Spectral gap of a quantum graph with twelve vertices and 20 wires

The wires are AB, AC, AG, AK, BD, BK, CF, CL, DE, DI, EF, EG, FH, FI, GJ, GL, HJ, HK, IL, JL of length 1. The Hamiltonian is −d²/dx², with ψ continuous and outgoing slopes that add up to zero at each vertex, so λ₁ = 0. Bound the gap λ₂. Does deleting a wire raise it or lower it?

Bounds are rounded outwards (lower ones down, upper ones up). Percentages and ratios come from the printed bounds.

No single cut disconnects the graph, so rearrangement compares it with a ring of the same length 20: λ₂ ≥ π²/100 ≥ 0.0986.

From above, take ψ linear on each wire, with A = 6, B = 10, C = −2, D = 1, E = −3, F = −4, G = −3, H = 1, I = −5, J = −5, K = 10, L = −6.

wire | ℓ | ∫ψ′² | ∫ψ | ∫ψ²
AB | 1 | 16 | 8 | 196/3
AC | 1 | 64 | 2 | 28/3
AG | 1 | 81 | 3/2 | 9
AK | 1 | 16 | 8 | 196/3
BD | 1 | 81 | 11/2 | 37
BK | 1 | 0 | 10 | 100
CF | 1 | 4 | −3 | 28/3
CL | 1 | 16 | −4 | 52/3
DE | 1 | 16 | −1 | 7/3
DI | 1 | 36 | −2 | 7
EF | 1 | 1 | −7/2 | 37/3
EG | 1 | 0 | −3 | 9
FH | 1 | 25 | −3/2 | 13/3
FI | 1 | 1 | −9/2 | 61/3
GJ | 1 | 4 | −4 | 49/3
GL | 1 | 9 | −9/2 | 21
HJ | 1 | 36 | −2 | 7
HK | 1 | 81 | 11/2 | 37
IL | 1 | 1 | −11/2 | 91/3
JL | 1 | 1 | −11/2 | 91/3
all | 20 | 489 | −7/2 | 510

With its mean removed, λ₂ ≤ 489/(510 − (−7/2)²/20) = 39120/40751 ≤ 0.9600.

On all such functions, ∫ψ′² − 0.93∫ψ² has the diagonal (2.76, 2.07, 2.07, 2.07, 2.07, 2.76, 2.76, 2.07, 2.07, 2.07, 2.07, 2.76) and the off-diagonals −1.155 for ℓ = 1. Of its pivots 2.76, 1.59, 1.44, 1.14, 0.903, −0.533, 18.8, 1.88, 3.10, 1.21, 0.900, 0.340, one is negative, so these functions' gap exceeds 0.93. The rest of a general ψ vanishes at the vertices, adds its energy without a cross term, and costs at least π². By Cauchy–Schwarz, 1/λ₂ ≤ 1/0.93 + 1/π², so λ₂ ≥ 0.8499. Dividing the wires into equal elements, the same two arguments give:

length | nodes | lower | upper | width/upper | time
1 | 12 | 0.872 | 0.957 | 8.9% | 1 ms
1/2 | 32 | 0.885 | 0.906 | 2.3% | 2 ms
1/4 | 72 | 0.8882 | 0.8934 | 0.58% | 4 ms
1/8 | 152 | 0.8889 | 0.8903 | 0.16% | 10 ms

On a wire of length ℓ, a solution of energy k² is fixed by its end values, which allows an exact count. The number of levels below k² is Σ⌊kℓ/π⌋ plus the number of negative Gaussian pivots of the vertex matrix with diagonal Σ cot kℓ and off-diagonals −1/sin kℓ.

Here every kℓ is below π, so only the pivots count.

k | pivots, A to L | count
0.94296 | 2.90, 1.65, 1.48, 1.15, 0.848, −1.19, 12.5, 1.92, 3.09, 1.22, 0.808, 0.00011 | 1
0.94297 | 2.90, 1.65, 1.48, 1.15, 0.848, −1.19, 12.5, 1.92, 3.09, 1.22, 0.808, −0.00022 | 2

The count alone gives 0.889173 ≤ λ₂ ≤ 0.889193, and its lower bound is 9.0 times the first one.

Deleting a wire removes both a connection and some length. The same count is repeated for each wire.

deleted | trial ψ at its vertices | new λ₂ ≥ | new λ₂ ≤ | change of midpoint
AG | 6, −3 | 0.63894 | 0.63895 | −28%
BD | 10, 1 | 0.56975 | 0.56976 | −36%
HK | 1, 10 | 0.60934 | 0.60935 | −31%
AC | 6, −2 | 0.66596 | 0.66597 | −25%
DI | 1, −5 | 0.71189 | 0.71190 | −20%
HJ | 1, −5 | 0.71504 | 0.71505 | −20%
FH | −4, 1 | 0.69924 | 0.69926 | −21%
AB | 6, 10 | 0.86705 | 0.86706 | −2.5%
AK | 6, 10 | 0.92252 | 0.92253 | +3.7%
CL | −2, −6 | 0.80647 | 0.80648 | −9.3%
DE | 1, −3 | 0.77235 | 0.77236 | −13%
GL | −3, −6 | 0.87539 | 0.87540 | −1.6%
CF | −2, −4 | 0.84270 | 0.84271 | −5.2%
GJ | −3, −5 | 0.89877 | 0.89878 | +1.1%
EF | −3, −4 | 0.88588 | 0.88590 | −0.37%
FI | −4, −5 | 0.90679 | 0.90680 | +2.0%
IL | −5, −6 | 0.74545 | 0.74546 | −16%
JL | −5, −6 | 0.87523 | 0.87524 | −1.6%
BK | 10, 10 | 0.89283 | 0.89284 | +0.41%
EG | −3, −3 | 0.74876 | 0.74877 | −16%

Among these, the largest rise is 3.7%, for AK, and the largest fall is 36%, for BD.